Free energy of the Ising ferromagnet on the triangular lattice with third neighbours

The infinite triangular lattice with third neighbours has a site at each integer (x,y). Sites that differ by (1,0), (0,1) or (1,−1) share a bond of type 1, and those that differ by (2,0), (0,2) or (2,−2) share a bond of type 2. Each site has a spin + or −, and δᵢⱼ is 1 for equal spins and 0 otherwise. The Boltzmann weight has a factor (11/10)^δᵢⱼ for each bond of type 1 and (4/3)^δᵢⱼ for each bond of type 2. Up to a shift of the energy's zero, that is H = −ΣJσᵢσⱼ with βJ₁ = 0.048 and βJ₂ = 0.144. Z sums these weights on a box of N sites with free boundaries. Bound p = lim (ln Z)/N, which is −βf per site.

Bounds are rounded outwards (lower ones down, upper ones up). Gaps and percentages come from the printed numbers, unless stated otherwise.

Give the states +, − independent probabilities (4/5, 1/5) on every site. By Gibbs–Bogoliubov, p is at least any state's entropy plus its mean log weight, here 0.5004 + (51/25) ln(11/10) + (51/25) ln(4/3), so p ≥ 1.2817.

Order the sites by y, then x, and write the weight as a product of one factor W per site, which depends on that site and on a few earlier ones, its shield. Summing over the last site turns its W into a number R(shield), and so on backwards, so each site multiplies Z by between min R and max R. Moving a positive factor from some sites in one W to their translates in another leaves p unchanged, and can make R more even. Site 0 is the origin, and its shield is the first k of 1, 2, … = (−1,0), (−2,0), (1,−1), (0,−1), (2,−2), (0,−2), (4,−2), (2,−1), (3,−1), (3,−2), (−1,−1), (1,−2), (4,−1), (6,−2). Shield states are listed up to reversing all spins.

With nothing moved, only the sites that interact with site 0 matter.
W = (11/10)^(δ₀₁ + δ₀₃ + δ₀₄) · (4/3)^(δ₀₂ + δ₀₅ + δ₀₆). The 32 sums run from R(++++−−) = 1.77467 + 1.77778 ≈ 3.552 to R(++++++) = 3.155 + 1 = 4.155.
Hence, rounding outwards, 3.552 ≤ e^p ≤ 4.155, and 1.267 ≤ p ≤ 1.425.

At k = 6, move factors from 2,6 to 0,5 and 5,6 to 0,2.
W = (11/10)^(δ₀₁ + δ₀₃ + δ₀₄) · (4/3)^(δ₀₂ + δ₀₅ + δ₀₆) · (15/14)^(δ₀₂ + δ₀₅ − δ₂₆ − δ₅₆). The 32 sums run from R(+−++−−) = 1.1594 + 2.3704 ≈ 3.530 to R(+++++−) = 2.7163 + 1.3333 ≈ 4.050.
Hence, rounding outwards, 3.529 ≤ e^p ≤ 4.050, and 1.261 ≤ p ≤ 1.399.

Next, arbitrary moved factors are optimized for each side separately, the lower one by a local search. The upper bound is then the Markov entropy decomposition, which replaces the entropy per site by that of a site given its shield. Gaps are relative to Δ = p − 1.2676, the gain over uniformly random states, which is 0.0469 at the midpoint of the best bounds.
k | shield states | p ≥ | p ≤ | gap/Δ | time
6 | 32 | 1.290 | 1.377 | 186% | 0.3 s
7 | 64 | 1.293 | 1.356 | 134% | 0.3 s
8 | 128 | 1.296 | 1.346 | 107% | 0.5 s
9 | 256 | 1.297 | 1.343 | 98% | 0.8 s
10 | 512 | 1.299 | 1.337 | 81% | 2 s
11 | 1,024 | 1.301 | 1.334 | 70% | 5 s
12 | 2,048 | 1.303 | 1.327 | 51% | 10 s
13 | 4,096 | 1.304 | 1.326 | 47% | 33 s
14 | 8,192 | 1.304 | 1.325 | 45% | 19 s

Adding (1,−2) at k = 12 divides the gap by 1.4. The Bethe approximation, 1.3025, lies 3.2% of Δ below the best lower bound. At k = 10, the upper bound is 1.425 with nothing moved, no better with one-site factors, 1.338 with pairs, no better with triples and 1.337 with four-site factors, as with all factors. Leaving one site that doesn't interact with site 0 out of the k = 10 shield raises the unrounded upper bound by these shares of Δ: (4,−2) 33%, (2,−1) 27%, (3,−1) 19%, (3,−2) 14%.

The local distribution that attains the k = 14 upper bound has, uncertified, ⟨δᵢⱼ⟩ = 0.612 on type 1 and ⟨δᵢⱼ⟩ = 0.652 on type 2, against 0.680 and 0.680 in the product state. With the weight (4/3)^(δᵢⱼ) changed to w^(δᵢⱼ), w = 16/15 gives p ≤ 0.939 and w = 5/3 gives p ≤ 1.853. As p is convex in ln w, with slope 3⟨δᵢⱼ⟩ on type 2, chords to p ≥ 1.304 prove 0.54 ≤ ⟨δᵢⱼ⟩ ≤ 0.83, averaged over bonds of type 2.